What an optimal P, Q and G certificate looks like

Example 1: disulfur monoxide with its S2–S3 bond stretched to 2.65 Å, in cc-pVDZ

Disulfur monoxide (OS₂, SMILES O=S=S, with its heavy atoms numbered from the left), with its S2–S3 bond stretched from 1.91 to 2.65 Å. Its nuclei are fixed at these points, in Å:
O −0.494 −1.8 0
S2 0.555 −0.803 0
S3 −0.308 1.703 0
We keep 18 electrons in 39 localized RHF/cc-pVDZ orbitals, and freeze 22 core electrons. Filled in Hartree–Fock: 1 = sp(O), 2 = p(O), 3 = σ(O–S2), 4 = πz(O–S2), 5 = sp(S2), 6 = σ(S2–S3), 7 = s(S3), 8 = p(S3), 9 = pz(S3). Empty: 10 = σ*(O–S2), 11 = πz*(O–S2), 12 = σ*(S2–S3). Outer (empty, and beyond the valence shells): 13–21 = s, px, py, pz, dxy, dyz, dz², dxz, dx²−y² on O; 22–30 = s, px, py, pz, dxy, dyz, dz², dxz, dx²−y² on S2; 31–39 = s, px, py, pz, dxy, dyz, dz², dxz, dx²−y² on S3.

H is the Hamiltonian in these orbitals, defined by its integrals rounded to doubles, and E₀ is its lowest singlet energy, in this finite basis and not the continuum. Energies are in millihartree, measured from the Hartree–Fock energy, rounded to −869.74025 hartree. Hartree–Fock means the solution that our iterations reach, which need not be the lowest. Bounds are proved, rounding errors included, and other numbers are only computed. The bounds are rounded outwards, and the windows between them come from the printed numbers. A solve can stop short of its optimum, usually by under 0.1 millihartree, so two solves of the same program can differ slightly.

A lower bound L comes from a semidefinite program that writes H − L as a sum of squares, plus terms that vanish at this electron number and spin. The P, Q and G conditions supply the squares O†O in which O is a sum of terms a_p a_q (P), of terms a†_p a†_q (Q), or of terms a†_p a_q and a constant (G).

An upper bound comes from a trial state, for which we try two or more choices of orbitals and starting point, suggested by a rough solve of a larger program that also has squares of cubic operators, and keep the most promising. Apart from the bound, we compute the state's second-order perturbation correction, from a random sample of its terms if there are too many to sum.

A selected-CI trial state of about 500,000 determinants in natural orbitals gives E₀ ≤ −501.3, and second-order perturbation theory would lower its energy by 44.5. P, Q and G give E₀ ≥ −743.0, so the window between the bounds is 241.7 wide.

Each condition splits into blocks by the spin of O. Singlet P has the terms b(p,q) = (a_p↑ a_q↓ + a_q↑ a_p↓)/√2 and b(p,p) = a_p↑ a_p↓, and singlet Q has their adjoints. Singlet G has e(p,q) = (a†_p↑ a_q↑ + a†_p↓ a_q↓)/√2. For a triplet block we show one spin component, which carries the weight of all three. Every term of G has its Hartree–Fock mean subtracted. A block's weight is the sum of its squared coefficients, its rank counts its orthogonal squares that weigh over 1 millihartree, and its slack is the mean of its squares in the trial state. The slacks add up to the window, apart from rounding. A spin multiplet of squares counts once in the rank, and in full in the weight.
block | rank | weight | slack
singlet P | 436 | 31000 | 41.69
triplet P | 329 | 69000 | 19.86
singlet Q | 32 | 1800 | 12.09
triplet Q | 4 | 75 | 0.36
singlet G | 259 | 59000 | 130.20
triplet G | 154 | 24000 | 37.39

Let Z be a block's Gram matrix, so that its squares sum to Σ Z_AB A†B over its terms A and B. A term's weight is Z_AA. Completing the square on A splits off Z_AA O†O, with O = Σ_B (Z_AB/Z_AA) B. The bound is tight only if O nearly annihilates the ground state. If Hartree–Fock dominates that state, O is built mostly of terms that annihilate Hartree–Fock, and uses the other terms X to cancel what correlation leaves. If X is nearly orthogonal to the rest of those, its best coefficient is about −Σ_B c_B ⟨X†B⟩/⟨X†X⟩, where the c_B are the coefficients of the terms that annihilate Hartree–Fock. Below, means are in the trial state, in thousandths.

Singlet P. Here are some of its heaviest terms.
term | orbitals | weight
b(17,17) | outer dxy(O) | 520
b(21,21) | outer dx²−y²(O) | 510
b(20,20) | outer dxz(O) | 470
b(18,18) | outer dyz(O) | 460
b(19,19) | outer dz²(O) | 450
b(21,19) | outer dx²−y²(O) and outer dz²(O) | 430
b(19,17) | outer dz²(O) and outer dxy(O) | 420
b(20,17) | outer dxz(O) and outer dxy(O) | 330

Complete the square on b(17,17). The largest term of O that doesn't annihilate Hartree–Fock is X = b(1,1), for sp(O), with ⟨X†X⟩ = 983. The largest that do are these.
term B | orbitals | coefficient | ⟨B†B⟩ | ⟨X†B⟩
b(17,17) | outer dxy(O) | 1.00 | 0.37 | −11
b(21,21) | outer dx²−y²(O) | 0.95 | 0.40 | −11
b(20,20) | outer dxz(O) | 0.33 | 0.39 | −9
b(18,18) | outer dyz(O) | 0.32 | 0.38 | −9
b(19,19) | outer dz²(O) | 0.13 | 0.37 | −9
These suggest −(−1.00·11 − 0.95·11 − 0.33·9 − 0.32·9 − 0.13·9)/983 = 0.029 for the coefficient of X, and the certificate has 0.091.
With only the terms that annihilate Hartree–Fock, ⟨O†O⟩ would be 4.8. With all its terms it is 5.6.

Complete the square on b(21,19). The largest term of O that doesn't annihilate Hartree–Fock is X = b(3,2), for σ(O–S2) and p(O), with ⟨X†X⟩ = 884. The largest that do are these.
term B | orbitals | coefficient | ⟨B†B⟩ | ⟨X†B⟩
b(21,19) | outer dx²−y²(O) and outer dz²(O) | 1.00 | 0.15 | 8
b(20,20) | outer dxz(O) | −0.59 | 0.39 | −5
b(18,18) | outer dyz(O) | 0.57 | 0.38 | 5
b(21,1) | outer dx²−y²(O) and sp(O) | −0.15 | 1.3 | 0
b(15,15) | outer py(O) | 0.09 | 0.69 | 7
b(21,3) | outer dx²−y²(O) and σ(O–S2) | −0.09 | 1.7 | 2
b(14,14) | outer px(O) | −0.09 | 0.76 | −8
These suggest −(1.00·8 + 0.59·5 + 0.57·5 + 0.09·7 − 0.09·2 + 0.09·8)/884 = −0.017 for the coefficient of X, and the certificate has −0.041.
With only the terms that annihilate Hartree–Fock, ⟨O†O⟩ would be 1.1. With all its terms it is 0.66.

Triplet P. Here are some of its heaviest terms.
term | orbitals | weight
a21↑ a17↑ | outer dx²−y²(O) and outer dxy(O) | 1500
a21↑ a2↑ | outer dx²−y²(O) and p(O) | 1300
a17↑ a2↑ | outer dxy(O) and p(O) | 1300
a20↑ a19↑ | outer dxz(O) and outer dz²(O) | 1100
a19↑ a18↑ | outer dz²(O) and outer dyz(O) | 1000
a20↑ a2↑ | outer dxz(O) and p(O) | 1000
a18↑ a2↑ | outer dyz(O) and p(O) | 1000
a19↑ a2↑ | outer dz²(O) and p(O) | 980

Complete the square on a21↑ a17↑. The largest term of O that doesn't annihilate Hartree–Fock is X = a3↑ a2↑, for σ(O–S2) and p(O), with ⟨X†X⟩ = 882. The largest that do are these.
term B | orbitals | coefficient | ⟨B†B⟩ | ⟨X†B⟩
a21↑ a17↑ | outer dx²−y²(O) and outer dxy(O) | 1.00 | 0.16 | 8
a20↑ a18↑ | outer dxz(O) and outer dyz(O) | 0.49 | 0.043 | 4
a15↑ a14↑ | outer py(O) and outer px(O) | −0.12 | 0.15 | −7
a21↑ a10↑ | outer dx²−y²(O) and σ*(O–S2) | −0.10 | 0.064 | −1
a15↑ a10↑ | outer py(O) and σ*(O–S2) | 0.06 | 0.16 | 8
a14↑ a10↑ | outer px(O) and σ*(O–S2) | −0.05 | 0.16 | −8
a17↑ a2↑ | outer dxy(O) and p(O) | 0.04 | 0.71 | −3
These suggest −(1.00·8 + 0.49·4 + 0.12·7 + 0.10·1 + 0.06·8 + 0.05·8 − 0.04·3)/882 = −0.013 for the coefficient of X, and the certificate has −0.020.
With only the terms that annihilate Hartree–Fock, ⟨O†O⟩ would be 0.46. With all its terms it is 0.09.

Complete the square on a20↑ a19↑. The largest term of O that doesn't annihilate Hartree–Fock is X = a4↑ a2↑, for πz(O–S2) and p(O), with ⟨X†X⟩ = 873. The largest that do are these.
term B | orbitals | coefficient | ⟨B†B⟩ | ⟨X†B⟩
a20↑ a19↑ | outer dxz(O) and outer dz²(O) | 1.00 | 0.13 | 7
a21↑ a20↑ | outer dx²−y²(O) and outer dxz(O) | 0.57 | 0.043 | 4
a18↑ a17↑ | outer dyz(O) and outer dxy(O) | −0.56 | 0.043 | −4
a16↑ a14↑ | outer pz(O) and outer px(O) | −0.15 | 0.20 | −8
a16↑ a10↑ | outer pz(O) and σ*(O–S2) | 0.07 | 0.26 | 0
These suggest −(1.00·7 + 0.57·4 + 0.56·4 + 0.15·8)/873 = −0.015 for the coefficient of X, and the certificate has −0.019.
With only the terms that annihilate Hartree–Fock, ⟨O†O⟩ would be 0.44. With all its terms it is 0.13.

Singlet Q. Here are some of its heaviest terms.
term | orbitals | weight
b(3,3)† | σ(O–S2) | 220
b(1,1)† | sp(O) | 200
b(2,1)† | p(O) and sp(O) | 100
b(5,5)† | sp(S2) | 98
b(2,2)† | p(O) | 95
b(4,3)† | πz(O–S2) and σ(O–S2) | 93
b(3,2)† | σ(O–S2) and p(O) | 81
b(4,4)† | πz(O–S2) | 79

Complete the square on b(3,3)†. The largest term of O that doesn't annihilate Hartree–Fock is X = b(10,10)†, for σ*(O–S2), with ⟨X†X⟩ = 970. The largest that do are these.
term B | orbitals | coefficient | ⟨B†B⟩ | ⟨X†B⟩
b(3,3)† | σ(O–S2) | 1.00 | 4.1 | −47
b(2,2)† | p(O) | 0.15 | 6.1 | −11
b(4,4)† | πz(O–S2) | 0.15 | 5.6 | −16
b(3,1)† | σ(O–S2) and sp(O) | 0.10 | 1.3 | 15
b(1,1)† | sp(O) | 0.08 | 3.3 | −14
b(6,3)† | σ(S2–S3) and σ(O–S2) | 0.06 | 2.5 | 3
These suggest −(−1.00·47 − 0.15·11 − 0.15·16 + 0.10·15 − 0.08·14 + 0.06·3)/970 = 0.052 for the coefficient of X, and the certificate has 0.080.
With only the terms that annihilate Hartree–Fock, ⟨O†O⟩ would be 6.2. With all its terms it is 4.9.

Triplet Q. Here are some of its heaviest terms.
term | orbitals | weight
a†10↑ a†3↑ | σ*(O–S2) and σ(O–S2) | 30
a†11↑ a†4↑ | πz*(O–S2) and πz(O–S2) | 14

Complete the square on a†10↑ a†3↑. The largest term of O that doesn't annihilate Hartree–Fock is X = a†15↑ a†12↑, for outer py(O) and σ*(S2–S3), with ⟨X†X⟩ = 754. The largest that do are these.
term B | orbitals | coefficient | ⟨B†B⟩ | ⟨X†B⟩
a†10↑ a†3↑ | σ*(O–S2) and σ(O–S2) | 1.00 | 5.8 | 0
a†11↑ a†4↑ | πz*(O–S2) and πz(O–S2) | 0.65 | 6.5 | 0
a†12↑ a†2↑ | σ*(S2–S3) and p(O) | 0.38 | 12.7 | 0
a†6↑ a†2↑ | σ(S2–S3) and p(O) | 0.34 | 3.0 | −4
a†12↑ a†6↑ | σ*(S2–S3) and σ(S2–S3) | −0.33 | 13.5 | 7
a†12↑ a†3↑ | σ*(S2–S3) and σ(O–S2) | −0.23 | 10.8 | −2
a†5↑ a†1↑ | sp(S2) and sp(O) | −0.17 | 0.30 | 0
These suggest −(−0.34·4 − 0.33·7 + 0.23·2)/754 = 0.004 for the coefficient of X, and the certificate has −0.013.
With only the terms that annihilate Hartree–Fock, ⟨O†O⟩ would be 10.5. With all its terms it is 10.1.

Singlet G. Here are some of its heaviest terms.
term | orbitals | weight
e(2,21) | outer dx²−y²(O) → p(O) | 780
e(1,13) | outer s(O) → sp(O) | 770
e(2,17) | outer dxy(O) → p(O) | 770
e(3,17) | outer dxy(O) → σ(O–S2) | 650
e(3,21) | outer dx²−y²(O) → σ(O–S2) | 620
e(4,19) | outer dz²(O) → πz(O–S2) | 620
e(2,20) | outer dxz(O) → p(O) | 610
e(2,18) | outer dyz(O) → p(O) | 600

Complete the square on e(2,21). The largest term of O that doesn't annihilate Hartree–Fock is X = e(21,2), for p(O) → outer dx²−y²(O), with ⟨X†X⟩ = 894. The largest that do are these.
term B | orbitals | coefficient | ⟨B†B⟩ | ⟨X†B⟩
e(2,21) | outer dx²−y²(O) → p(O) | 1.00 | 1.4 | −11
e(3,17) | outer dxy(O) → σ(O–S2) | 0.66 | 0.78 | −13
e(1,17) | outer dxy(O) → sp(O) | −0.58 | 0.54 | 11
e(4,20) | outer dxz(O) → πz(O–S2) | 0.40 | 1.0 | −9
e(4,18) | outer dyz(O) → πz(O–S2) | 0.40 | 1.0 | −8
e(3,3) | σ(O–S2) | 0.29 | 18.9 | 0
These suggest −(−1.00·11 − 0.66·13 − 0.58·11 − 0.40·9 − 0.40·8)/894 = 0.037 for the coefficient of X, and the certificate has 0.072.
With only the terms that annihilate Hartree–Fock, ⟨O†O⟩ would be 11.9. With all its terms it is 4.7.

Complete the square on e(2,20). The largest term of O that doesn't annihilate Hartree–Fock is X = e(11,1), for sp(O) → πz*(O–S2), with ⟨X†X⟩ = 612. The largest that do are these.
term B | orbitals | coefficient | ⟨B†B⟩ | ⟨X†B⟩
e(2,20) | outer dxz(O) → p(O) | 1.00 | 0.77 | −8
e(4,19) | outer dz²(O) → πz(O–S2) | 0.75 | 1.3 | −12
e(11,19) | outer dz²(O) → πz*(O–S2) | 0.49 | 1.1 | −6
e(3,18) | outer dyz(O) → σ(O–S2) | 0.43 | 0.41 | −6
e(1,18) | outer dyz(O) → sp(O) | −0.39 | 0.33 | 5
e(2,18) | outer dyz(O) → p(O) | −0.33 | 0.74 | 8
These suggest −(−1.00·8 − 0.75·12 − 0.49·6 − 0.43·6 − 0.39·5 − 0.33·8)/612 = 0.044 for the coefficient of X, and the certificate has 0.081.
With only the terms that annihilate Hartree–Fock, ⟨O†O⟩ would be 10.9. With all its terms it is 4.0.

Triplet G. Here are some of its heaviest terms.
term | orbitals | weight
a†2↓ a21↑ | outer dx²−y²(O) → p(O) | 490
a†2↓ a17↑ | outer dxy(O) → p(O) | 470
a†4↓ a19↑ | outer dz²(O) → πz(O–S2) | 430
a†1↓ a17↑ | outer dxy(O) → sp(O) | 390
a†4↓ a20↑ | outer dxz(O) → πz(O–S2) | 360
a†4↓ a18↑ | outer dyz(O) → πz(O–S2) | 360
a†1↓ a21↑ | outer dx²−y²(O) → sp(O) | 320
a†1↓ a19↑ | outer dz²(O) → sp(O) | 310

Complete the square on a†2↓ a21↑. The largest term of O that doesn't annihilate Hartree–Fock is X = a†10↓ a1↑, for sp(O) → σ*(O–S2), with ⟨X†X⟩ = 973. The largest that do are these.
term B | orbitals | coefficient | ⟨B†B⟩ | ⟨X†B⟩
a†2↓ a21↑ | outer dx²−y²(O) → p(O) | 1.00 | 0.45 | 2
a†3↓ a17↑ | outer dxy(O) → σ(O–S2) | 0.68 | 0.22 | 0
a†1↓ a17↑ | outer dxy(O) → sp(O) | −0.57 | 0.40 | −8
a†4↓ a20↑ | outer dxz(O) → πz(O–S2) | 0.50 | 0.26 | 1
a†4↓ a18↑ | outer dyz(O) → πz(O–S2) | 0.50 | 0.26 | 1
a†3↓ a19↑ | outer dz²(O) → σ(O–S2) | −0.30 | 0.18 | 0
a†11↓ a18↑ | outer dyz(O) → πz*(O–S2) | 0.28 | 1.0 | 0
a†11↓ a20↑ | outer dxz(O) → πz*(O–S2) | 0.28 | 1.0 | 0
These suggest −(1.00·2 + 0.57·8 + 0.50·1 + 0.50·1)/973 = −0.008 for the coefficient of X, and the certificate has −0.035.
With only the terms that annihilate Hartree–Fock, ⟨O†O⟩ would be 1.7. With all its terms it is 1.8.

Complete the square on a†2↓ a17↑. The largest term of O that doesn't annihilate Hartree–Fock is X = a†17↓ a2↑, for p(O) → outer dxy(O), with ⟨X†X⟩ = 893. The largest that do are these.
term B | orbitals | coefficient | ⟨B†B⟩ | ⟨X†B⟩
a†2↓ a17↑ | outer dxy(O) → p(O) | 1.00 | 0.42 | 10
a†3↓ a21↑ | outer dx²−y²(O) → σ(O–S2) | −0.66 | 0.20 | 4
a†1↓ a21↑ | outer dx²−y²(O) → sp(O) | 0.60 | 0.42 | −4
a†4↓ a18↑ | outer dyz(O) → πz(O–S2) | 0.54 | 0.26 | 1
a†4↓ a20↑ | outer dxz(O) → πz(O–S2) | −0.54 | 0.26 | −1
a†2↓ a19↑ | outer dz²(O) → p(O) | 0.50 | 0.36 | 6
a†11↓ a18↑ | outer dyz(O) → πz*(O–S2) | 0.33 | 1.0 | 0
a†11↓ a20↑ | outer dxz(O) → πz*(O–S2) | −0.33 | 1.0 | 0
These suggest −(1.00·10 − 0.66·4 − 0.60·4 + 0.54·1 + 0.54·1 + 0.50·6)/893 = −0.010 for the coefficient of X, and the certificate has −0.023.
With only the terms that annihilate Hartree–Fock, ⟨O†O⟩ would be 2.2. With all its terms it is 2.5.

Example 2: disulfur monoxide with its O–S2 bond stretched to 2.55 Å, in 6-311G

The definitions and methods carry over from above, with every symbol now referring to this example.

Disulfur monoxide (OS₂, SMILES O=S=S, with its heavy atoms numbered from the left), with its O–S2 bond stretched from 1.45 to 2.55 Å. Its nuclei are fixed at these points, in Å:
O −1.23 −2.128 0
S2 0.618 −0.371 0
S3 −0.004 1.434 0
We keep 18 electrons in 44 localized RHF/6-311G orbitals, and freeze 22 core electrons. Filled in Hartree–Fock: 1 = s(O), 2 = pz(O), 3 = p(O), 4 = s(S2), 5 = p(S2), 6 = σ(S2–S3), 7 = πz(S2–S3), 8 = s(S3), 9 = p(S3). Empty: 10 = p′(O), 11 = σ*(S2–S3), 12 = πz*(S2–S3). Outer (empty, and beyond the valence shells): 13–20 = s, s′, px, py, pz, px′, py′, pz′ on O; 21–32 = s, s′, s′′, px, py, pz, px′, py′, pz′, px′′, py′′, pz′′ on S2; 33–44 = s, s′, s′′, px, py, pz, px′, py′, pz′, px′′, py′′, pz′′ on S3.

Energies are in millihartree, measured from the Hartree–Fock energy, rounded to −869.62778 hartree.

A selected-CI trial state of about 1 million determinants in natural orbitals gives E₀ ≤ −351.4, and second-order perturbation theory would lower its energy by 8.0. P, Q and G give E₀ ≥ −453.4, so the window between the bounds is 102.0 wide.

block | rank | weight | slack
singlet P | 671 | 390000 | 10.96
triplet P | 519 | 610000 | 9.18
singlet Q | 37 | 2900 | 10.31
triplet Q | 9 | 450 | 1.29
singlet G | 427 | 600000 | 52.13
triplet G | 284 | 620000 | 17.96

Singlet P. Here are some of its heaviest terms.
term | orbitals | weight
b(14,14) | outer s′(O) | 13000
b(23,23) | outer s′′(S2) | 3600
b(35,35) | outer s′′(S3) | 3400
b(32,23) | outer pz′′(S2) and outer s′′(S2) | 3100
b(34,34) | outer s′(S3) | 2800
b(22,22) | outer s′(S2) | 2700
b(14,1) | outer s′(O) and s(O) | 2700
b(44,35) | outer pz′′(S3) and outer s′′(S3) | 2700

Complete the square on b(44,35). Its largest terms are these.
term B | orbitals | coefficient | ⟨B†B⟩
b(44,35) | outer pz′′(S3) and outer s′′(S3) | 1.00 | under 0.001
b(44,34) | outer pz′′(S3) and outer s′(S3) | 0.29 | 0.0047
b(44,33) | outer pz′′(S3) and outer s(S3) | −0.25 | 0.028
b(41,35) | outer pz′(S3) and outer s′′(S3) | 0.19 | 0.0011
b(38,35) | outer pz(S3) and outer s′′(S3) | 0.14 | 0.013
b(34,17) | outer s′(S3) and outer pz(O) | −0.08 | under 0.001
b(34,12) | outer s′(S3) and πz*(S2–S3) | −0.07 | 0.073
b(29,22) | outer pz′(S2) and outer s′(S2) | 0.07 | 0.013
With only the terms that annihilate Hartree–Fock, ⟨O†O⟩ would be 0.00. With all its terms it is 0.00.

Complete the square on b(32,23). Its largest terms are these.
term B | orbitals | coefficient | ⟨B†B⟩
b(32,23) | outer pz′′(S2) and outer s′′(S2) | 1.00 | under 0.001
b(32,22) | outer pz′′(S2) and outer s′(S2) | 0.40 | 0.0052
b(32,21) | outer pz′′(S2) and outer s(S2) | −0.27 | 0.030
b(26,23) | outer pz(S2) and outer s′′(S2) | 0.14 | 0.011
b(29,23) | outer pz′(S2) and outer s′′(S2) | 0.09 | 0.0011
With only the terms that annihilate Hartree–Fock, ⟨O†O⟩ would be 0.00. With all its terms it is 0.00.

Triplet P. Here are some of its heaviest terms.
term | orbitals | weight
a14↑ a1↑ | outer s′(O) and s(O) | 26000
a14↑ a3↑ | outer s′(O) and p(O) | 9400
a42↑ a9↑ | outer px′′(S3) and p(S3) | 8900
a30↑ a5↑ | outer px′′(S2) and p(S2) | 7700
a23↑ a4↑ | outer s′′(S2) and s(S2) | 7500
a14↑ a2↑ | outer s′(O) and pz(O) | 7400
a31↑ a6↑ | outer py′′(S2) and σ(S2–S3) | 6700
a43↑ a6↑ | outer py′′(S3) and σ(S2–S3) | 6400

Complete the square on a14↑ a2↑. Its largest terms are these.
term B | orbitals | coefficient | ⟨B†B⟩
a14↑ a2↑ | outer s′(O) and pz(O) | 1.00 | 0.064
a20↑ a1↑ | outer pz′(O) and s(O) | −0.34 | 0.77
a13↑ a2↑ | outer s(O) and pz(O) | 0.12 | 1.9
a17↑ a1↑ | outer pz(O) and s(O) | 0.12 | 2.5
a17↑ a14↑ | outer pz(O) and outer s′(O) | −0.10 | 0.0034
a20↑ a14↑ | outer pz′(O) and outer s′(O) | 0.08 | 0.0028
With only the terms that annihilate Hartree–Fock, ⟨O†O⟩ would be 0.01. With all its terms it is 0.01.

Complete the square on a42↑ a9↑. Its largest terms are these.
term B | orbitals | coefficient | ⟨B†B⟩
a42↑ a9↑ | outer px′′(S3) and p(S3) | 1.00 | 0.022
a39↑ a9↑ | outer px′(S3) and p(S3) | 0.43 | 0.092
a43↑ a9↑ | outer py′′(S3) and p(S3) | 0.16 | 0.071
a42↑ a6↑ | outer px′′(S3) and σ(S2–S3) | 0.13 | 0.077
a35↑ a8↑ | outer s′′(S3) and s(S3) | 0.10 | 0.039
a34↑ a8↑ | outer s′(S3) and s(S3) | −0.09 | 0.032
With only the terms that annihilate Hartree–Fock, ⟨O†O⟩ would be 0.00. With all its terms it is 0.00.

Singlet Q. Here are some of its heaviest terms.
term | orbitals | weight
b(1,1)† | s(O) | 370
b(8,8)† | s(S3) | 340
b(4,4)† | s(S2) | 310
b(3,3)† | p(O) | 96
b(9,8)† | p(S3) and s(S3) | 93
b(5,4)† | p(S2) and s(S2) | 89
b(6,6)† | σ(S2–S3) | 88
b(9,9)† | p(S3) | 83

Complete the square on b(1,1)†. The largest term of O that doesn't annihilate Hartree–Fock is X = b(10,10)†, for p′(O), with ⟨X†X⟩ = 151. The largest that do are these.
term B | orbitals | coefficient | ⟨B†B⟩ | ⟨X†B⟩
b(1,1)† | s(O) | 1.00 | 1.8 | −4
b(2,2)† | pz(O) | 0.37 | 8.0 | −1
b(3,3)† | p(O) | 0.36 | 3.9 | −3
b(10,5)† | p′(O) and p(S2) | −0.12 | 360.6 | 223
b(13,1)† | outer s(O) and s(O) | 0.08 | 7.3 | −1
b(17,2)† | outer pz(O) and pz(O) | 0.08 | 488.4 | 0
b(15,3)† | outer px(O) and p(O) | 0.06 | 9.7 | 0
b(16,3)† | outer py(O) and p(O) | −0.06 | 9.7 | 0
These suggest −(−1.00·4 − 0.37·1 − 0.36·3 − 0.12·223 − 0.08·1)/151 = 0.214 for the coefficient of X, and the certificate has 0.342.
With only the terms that annihilate Hartree–Fock, ⟨O†O⟩ would be 16.6. With all its terms it is 3.9.

Triplet Q. Here are some of its heaviest terms.
term | orbitals | weight
a†11↑ a†6↑ | σ*(S2–S3) and σ(S2–S3) | 190
a†12↑ a†7↑ | πz*(S2–S3) and πz(S2–S3) | 48
a†9↑ a†5↑ | p(S3) and p(S2) | 30
a†10↑ a†5↑ | p′(O) and p(S2) | 19
a†12↑ a†6↑ | πz*(S2–S3) and σ(S2–S3) | 16

Complete the square on a†11↑ a†6↑. Its largest terms are these.
term B | orbitals | coefficient | ⟨B†B⟩
a†11↑ a†6↑ | σ*(S2–S3) and σ(S2–S3) | 1.00 | 3.1
a†9↑ a†5↑ | p(S3) and p(S2) | −0.17 | 2.9
a†12↑ a†7↑ | πz*(S2–S3) and πz(S2–S3) | 0.16 | 2.4
a†37↑ a†6↑ | outer py(S3) and σ(S2–S3) | 0.14 | 17.2
a†25↑ a†6↑ | outer py(S2) and σ(S2–S3) | 0.12 | 17.2
With only the terms that annihilate Hartree–Fock, ⟨O†O⟩ would be 2.1. With all its terms it is 2.1.

Singlet G. Here are some of its heaviest terms.
term | orbitals | weight
e(1,14) | outer s′(O) → s(O) | 13000
e(34,34) | outer s′(S3) | 5400
e(4,23) | outer s′′(S2) → s(S2) | 5100
e(35,34) | outer s′(S3) → outer s′′(S3) | 5000
e(23,22) | outer s′(S2) → outer s′′(S2) | 4800
e(22,22) | outer s′(S2) | 4600
e(9,42) | outer px′′(S3) → p(S3) | 4300
e(3,14) | outer s′(O) → p(O) | 4200

Complete the square on e(1,14). The largest term of O that doesn't annihilate Hartree–Fock is X = e(20,2), for pz(O) → outer pz′(O), with ⟨X†X⟩ = 509. The largest that do are these.
term B | orbitals | coefficient | ⟨B†B⟩ | ⟨X†B⟩
e(1,14) | outer s′(O) → s(O) | 1.00 | 0.19 | 3
e(1,13) | outer s(O) → s(O) | 0.15 | 5.3 | −13
e(2,20) | outer pz′(O) → pz(O) | −0.12 | 0.87 | 0
e(3,18) | outer px′(O) → p(O) | −0.09 | 1.5 | −9
e(3,19) | outer py′(O) → p(O) | 0.09 | 1.5 | 9
e(10,19) | outer py′(O) → p′(O) | −0.08 | 1.1 | −4
e(10,18) | outer px′(O) → p′(O) | −0.08 | 1.0 | −4
e(2,17) | outer pz(O) → pz(O) | 0.03 | 2.8 | 0
These suggest −(1.00·3 − 0.15·13 + 0.09·9 + 0.09·9 + 0.08·4 + 0.08·4)/509 = −0.007 for the coefficient of X, and the certificate has −0.007.
With only the terms that annihilate Hartree–Fock, ⟨O†O⟩ would be 0.08. With all its terms it is 0.01.

Complete the square on e(23,22). The largest term of O that doesn't annihilate Hartree–Fock is X = e(12,7), for πz(S2–S3) → πz*(S2–S3), with ⟨X†X⟩ = 498. The largest that do are these.
term B | orbitals | coefficient | ⟨B†B⟩
e(23,22) | outer s′(S2) → outer s′′(S2) | 1.00 | 0.16
e(23,23) | outer s′′(S2) | 0.77 | 0.11
e(22,22) | outer s′(S2) | 0.60 | 0.16
e(22,23) | outer s′′(S2) → outer s′(S2) | 0.47 | 0.10
e(23,21) | outer s(S2) → outer s′′(S2) | −0.33 | 3.1
e(21,22) | outer s′(S2) → outer s(S2) | −0.26 | 0.18
e(21,23) | outer s′′(S2) → outer s(S2) | −0.23 | 0.11
e(34,34) | outer s′(S3) | 0.23 | 0.15
None of these overlaps much with X, whose coefficient is 0.009.
With only the terms that annihilate Hartree–Fock, ⟨O†O⟩ would be 0.23. With all its terms it is 0.03.

Triplet G. Here are some of its heaviest terms.
term | orbitals | weight
a†1↓ a14↑ | outer s′(O) → s(O) | 15000
a†14↓ a14↑ | outer s′(O) | 7800
a†7↓ a22↑ | outer s′(S2) → πz(S2–S3) | 5300
a†3↓ a14↑ | outer s′(O) → p(O) | 5000
a†2↓ a22↑ | outer s′(S2) → pz(O) | 4400
a†7↓ a34↑ | outer s′(S3) → πz(S2–S3) | 4400
a†8↓ a35↑ | outer s′′(S3) → s(S3) | 4200
a†32↓ a22↑ | outer s′(S2) → outer pz′′(S2) | 4200

Complete the square on a†1↓ a14↑. Its largest terms are these.
term B | orbitals | coefficient | ⟨B†B⟩
a†1↓ a14↑ | outer s′(O) → s(O) | 1.00 | 0.046
a†1↓ a13↑ | outer s(O) → s(O) | 0.19 | 1.4
a†13↓ a14↑ | outer s′(O) → outer s(O) | −0.04 | 0.13
a†2↓ a20↑ | outer pz′(O) → pz(O) | −0.04 | 0.84
a†3↓ a19↑ | outer py′(O) → p(O) | 0.03 | 0.54
a†3↓ a18↑ | outer px′(O) → p(O) | −0.03 | 0.54
a†14↓ a14↑ | outer s′(O) | 0.03 | 0.16
With only the terms that annihilate Hartree–Fock, ⟨O†O⟩ would be 0.00. With all its terms it is 0.00.

Complete the square on a†14↓ a14↑. Its largest terms are these.
term B | orbitals | coefficient | ⟨B†B⟩
a†14↓ a14↑ | outer s′(O) | 1.00 | 0.16
a†14↓ a13↑ | outer s(O) → outer s′(O) | 0.17 | 4.7
a†1↓ a1↑ | s(O) | 0.10 | 5.0
a†34↓ a35↑ | outer s′′(S3) → outer s′(S3) | 0.07 | 0.096
a†34↓ a34↑ | outer s′(S3) | 0.06 | 0.15
With only the terms that annihilate Hartree–Fock, ⟨O†O⟩ would be 0.05. With all its terms it is 0.04.